Exactly solvable pieces for the spin-1/2 Heisenberg model on the simplex-decorated CdSO₄ net, J = (1, 3/4, 1, 1/2, 1)

Spins 1/2 sit on the infinite CdSO₄ net with every site replaced by a fully connected group of sites, one for each of its bonds. Its 3D cell has eight sites (A1 to A4, B1 to B4), and A2(1,0,0) is A2 shifted by (1,0,0) cells. Each cell's 16 bonds form five symmetry classes:
class 1, J₁ = 1: A1–B1, A1–B2, A2–B1, A2–B2, A3–B3, A3–B4, A4–B3, A4–B4 (making squares)
class 2, J₂ = 3/4: A1–A2, A3–A4 (making dimers)
class 3, J₃ = 1: B1–B2, B3–B4 (making dimers)
class 4, J₄ = 1/2: A1–A2(1,0,0), A3–A4(0,−1,0) (making dimers)
class 5, J₅ = 1: B1–B3, B2–B4(0,0,1) (making dimers)
H = Σ J Sᵢ·Sⱼ counts each bond once, with ħ = 1. Bound the ground-state energy per site, e.

Decimal bounds are rounded outwards (lower ones down, upper ones up). Gaps and percentages come from the printed numbers.

Let cₖ be the mean of ⟨S·S⟩ over class k. The classes have 1, 1/4, 1/4, 1/4 and 1/4 bonds per site, so e = c₁ + (3/16)c₂ + (1/4)c₃ + (1/8)c₄ + (1/4)c₅. An operator inequality on a small piece, averaged over its symmetry copies, constrains c₁, c₂, c₃, c₄ and c₅ in any state. Minimizing e under such constraints gives a lower bound. A piece's sites are numbered as listed, and a sum of spins shares its letter with its quantum number.

Single bonds allow −3/4 ≤ c₁, c₂, c₃, c₄, c₅ ≤ 1/4, so e ≥ −87/64, with the optimum c = (−3/4, −3/4, −3/4, −3/4, −3/4).

Stars.
(a) On the three-arm star {A1, A2, B1, B2}, K = S₂+S₃+S₄ and T = S₁+K give S₁·K = (1/2)T(T+1) − (1/2)K(K+1) − 3/8, with minimum −5/4 at (K, T) = (3/2, 1) (next −3/4 at (1/2, 0), then 1/4 at (1/2, 1)). Its bonds 1–3, 1–4 (class 1) and 1–2 (class 2) give 2c₁ + c₂ ≥ −5/4, which the last optimum's −9/4 violates.
(b) The three-arm star {B1, A1, A2, B2} has the levels of (a). Its bonds 1–2, 1–3 (class 1) and 1–4 (class 3) give 2c₁ + c₃ ≥ −5/4, which the last optimum's −9/4 violates.
(c) The three-arm star {B1, A1, A2, B3} has the levels of (a). Its bonds 1–2, 1–3 (class 1) and 1–4 (class 5) give 2c₁ + c₅ ≥ −5/4, which the last optimum's −9/4 violates.
(d) On the four-arm star {A1, A2, B1, B2, A2(1,0,0)}, K = S₂+S₃+S₄+S₅ and T = S₁+K give S₁·K = (1/2)T(T+1) − (1/2)K(K+1) − 3/8, with minimum −3/2 at (K, T) = (2, 3/2) (next −1 at (1, 1/2), then 0 at (0, 1/2)). Its bonds 1–3, 1–4 (class 1), 1–2 (class 2) and 1–5 (class 4) give 2c₁ + c₂ + c₄ ≥ −3/2, which the last optimum's −3 violates.
(e) The four-arm star {B1, A1, A2, B2, B3} has the levels of (d). Its bonds 1–2, 1–3 (class 1), 1–4 (class 3) and 1–5 (class 5) give 2c₁ + c₃ + c₅ ≥ −3/2, which the last optimum's −3 violates.
By (a), (b), (c), (d) and (e), e = (1/16)(2c₁ + c₂) + (1/16)(2c₁ + c₃) + (1/16)(2c₁ + c₅) + (1/8)(2c₁ + c₂ + c₄) + (3/16)(2c₁ + c₃ + c₅) ≥ −5/64 − 5/64 − 5/64 − 3/16 − 9/32 = −45/64, now at c = (−1/2, −1/4, −1/4, −1/4, −1/4).

Simplices.
(f) On the triangle {A2, B1, B2}, T = S₁+S₂+S₃ gives S₁·S₂ + S₁·S₃ + S₂·S₃ = (1/2)T(T+1) − 9/8, with minimum −3/4 at T = 1/2 (next 3/4 at 3/2). Its bonds 1–2, 1–3 (class 1) and 2–3 (class 3) give 2c₁ + c₃ ≥ −3/4, which the last optimum's −5/4 violates.
(g) The triangle {A1, A2, B2} has the levels of (f). Its bonds 1–3, 2–3 (class 1) and 1–2 (class 2) give 2c₁ + c₂ ≥ −3/4, which the last optimum's −5/4 violates.
By (c), (d), (e), (f) and (g), e = (1/16)(2c₁ + c₅) + (1/8)(2c₁ + c₂ + c₄) + (3/16)(2c₁ + c₃ + c₅) + (1/16)(2c₁ + c₃) + (1/16)(2c₁ + c₂) ≥ −5/64 − 3/16 − 9/32 − 3/64 − 3/64 = −41/64, now at c = (−1/4, −1/4, −1/4, −3/4, −3/4).

Complete multipartite pieces gain nothing, as c = (−1/4, −1/4, −1/4, −3/4, −3/4) still satisfies both inequalities kept for these pieces: 4c₁ ≥ −2, from equal weights on the square {A1, A2, B1, B2} (opposite corners first); and 2c₁ + c₂ + c₃ ≥ −2, from equal weights on the square {A1, B1, A2, B2} (opposite corners first).

Pieces with weighted inner bonds.
(h) On the tailed triangle {B1, B3, A1, A2}, K = S₃+S₄, L = S₂+K and T = S₁+L give 2S₁·L + S₃·S₄ = T(T+1) − L(L+1) + (1/2)K(K+1) − 3/2, with minimum −9/4 at (K, L, T) = (0, 1/2, 0) and (1, 3/2, 1) (next −5/4 at (1, 1/2, 0)). Its bonds 1–3, 1–4 (class 1), 3–4 (class 2) and 1–2 (class 5), counted with their weights, give 4c₁ + c₂ + 2c₅ ≥ −9/4, which the last optimum's −11/4 violates.
(i) On the 5-site piece {B1, B3, B2, A1, A2}, K = S₄+S₅, L = S₃+K, M = S₂+L and T = S₁+M give 3S₁·M + S₃·K = (3/2)T(T+1) − (3/2)M(M+1) + (1/2)L(L+1) − (1/2)K(K+1) − 3/2, with minimum −4 at (K, L, M, T) = (1, 1/2, 1, 1/2) and (1, 3/2, 2, 3/2) (next −3 at (0, 1/2, 1, 1/2)). Its bonds 1–4, 1–5, 3–4, 3–5 (class 1), 1–3 (class 3) and 1–2 (class 5), counted with their weights, give 8c₁ + 3c₃ + 3c₅ ≥ −4, which the last optimum's −5 violates.
(j) On the 5-site piece {A1, A2(1,0,0), A2, B1, B2}, K = S₃+S₄+S₅, L = S₂+K and T = S₁+L give 3S₁·L + S₃·S₄ + S₃·S₅ + S₄·S₅ = (3/2)T(T+1) − (3/2)L(L+1) + (1/2)K(K+1) − 9/4, with minimum −15/4 at (K, L, T) = (1/2, 1, 1/2) and (3/2, 2, 3/2) (next −9/4 at (3/2, 1, 1/2)). Its bonds 1–4, 1–5, 3–4, 3–5 (class 1), 1–3 (class 2), 4–5 (class 3) and 1–2 (class 4), counted with their weights, give 8c₁ + 3c₂ + c₃ + 3c₄ ≥ −15/4, which the last optimum's −21/4 violates.
(k) The 5-site piece {B1, B3, A1, A2, B2} has the levels of (j). Its bonds 1–3, 1–4, 3–5, 4–5 (class 1), 3–4 (class 2), 1–5 (class 3) and 1–2 (class 5), counted with their weights, give 8c₁ + c₂ + 3c₃ + 3c₅ ≥ −15/4, which the last optimum's −21/4 violates.
By (g), (h), (i), (j) and (k), e = (1/72)(2c₁ + c₂) + (1/48)(4c₁ + c₂ + 2c₅) + (1/24)(8c₁ + 3c₃ + 3c₅) + (1/24)(8c₁ + 3c₂ + c₃ + 3c₄) + (1/36)(8c₁ + c₂ + 3c₃ + 3c₅) ≥ −1/96 − 3/64 − 1/6 − 5/32 − 5/48 = −31/64, now at c = (−1/2, 1/4, 1/4, −1/4, −1/4).

Trial states give upper bounds.
Put A3, A4, B1 and B2 down and A1, A2, B3 and B4 up, reversing with each step along the first or second axis. Then 8 of 8, 0 of 2, 0 of 2, 2 of 2 and 2 of 2 bonds are antiparallel, so c = (−1/4, 1/4, 1/4, −1/4, −1/4) and e ≤ −15/64 < −0.2343.
On each antiparallel bond, with i up and j down, now apply exp(−2iθ SˣᵢSʸⱼ), and write s = sin θ, u = cos θ. These gates commute, and a partner of spin S shortens a site's mean spin by u^(2S). Summing 2S over a site's partners gives m = 3. With g = uᵐ⁻¹, a gated bond's ⟨S·S⟩ is multiplied by gᵢgⱼ + s(gᵢ + gⱼ), and any other's by u^(2S) for each partner that its ends don't share:
  c₁ = −(1/4)u⁴ − (1/2)su²
  c₂ = (1/4)u²
  c₃ = (1/4)u²
  c₄ = −(1/4)u⁴ − (1/2)su²
  c₅ = −(1/4)u⁴ − (1/2)su²
At s = 0.39, c ≈ (−0.3451, 0.2120, 0.2120, −0.3451, −0.3451) and e ≤ −0.3817.
Or isolate the tetrahedra {B1, B2, A1, A2} and {B3, B4, A3, A4}, repeated in every cell. Rotation-averaged ground states make all other bonds vanish. On {B1, B2, A1, A2}, K = S₃+S₄ and T = S₁+S₂+K give S₁·S₂ + S₁·K + S₂·K + (3/4)S₃·S₄ = (1/2)T(T+1) − (1/8)K(K+1) − 21/16, with minimum −25/16 at (K, T) = (1, 0). So e ≤ (−2 × 25/16)/8 = −25/64 < −0.3906.

Each row keeps the pieces above it, except in the last column. Gaps run from the exact fractions above to the −25/64 of the product of pieces, relative to its magnitude.
pieces added | inequalities kept for these pieces (the strongest for each left side) | e ≥ | gap | e ≥ from these and single bonds
single bonds | 10 | −1.3594 | 248% | −1.3594
stars | 15 | −0.7032 | 80% | −0.7032
simplices | 3 | −0.6407 | 64% | −0.6719
complete multipartite pieces | 2 | −0.6407 | 64% | −1.0157
pieces with weighted inner bonds | 48 | −0.4844 | 24% | −0.4844
The last column also rests on:
  for simplices, e = (1/16)(−c₃) + (1/8)c₄ + (1/4)c₅ + (5/16)(2c₁ + c₃) + (3/16)(2c₁ + c₂) ≥ −1/64 − 3/32 − 3/16 − 15/64 − 9/64 = −43/64
  for complete multipartite pieces, e = (1/16)c₃ + (1/8)c₄ + (1/4)c₅ + (5/32)(4c₁) + (3/16)(2c₁ + c₂ + c₃) ≥ −3/64 − 3/32 − 3/16 − 5/16 − 3/8 = −65/64
  for pieces with weighted inner bonds, e = (1/24)(−c₃) + (1/48)(8c₁ + 3c₃ + 3c₅) + (1/24)(8c₁ + 3c₂ + c₃ + 3c₄) + (1/16)(8c₁ + c₂ + 3c₃ + 3c₅) ≥ −1/96 − 1/12 − 5/32 − 15/64 = −31/64
Of the inequalities kept in all rows together, 55 aren't printed above, as no bound in the table needs them.

So −0.4844 ≤ e ≤ −0.3906. With e ≤ −25/64, single bonds and the lettered inequalities force −0.500 ≤ c₁ ≤ 0.219; c₅ ≤ 0.125.

Varying J₃ alone also uses:
  c₃ + c₅ ≥ −1, from equal weights on the two-arm star {B1, B2, B3}
  4c₁ + c₃ + 2c₄ ≥ −9/4, from weights 2 (1–2, 1–3, 1–4) and 1 (3–4) on the tailed triangle {A1, A2(1,0,0), B1, B2}
The bound is then a broken line:
J₃ | optimal c | e ≥
0 to 29/24 | (−1/2, 1/4, 1/4, −1/4, −1/4) | −35/64 + (1/16)J₃
29/24 to 3/2 | (−1/14, −5/28, −17/28, −19/28, −11/28) | −129/448 − (17/112)J₃
3/2 to 2 | (0, −3/4, −3/4, −1/4, −1/4) | −15/64 − (3/16)J₃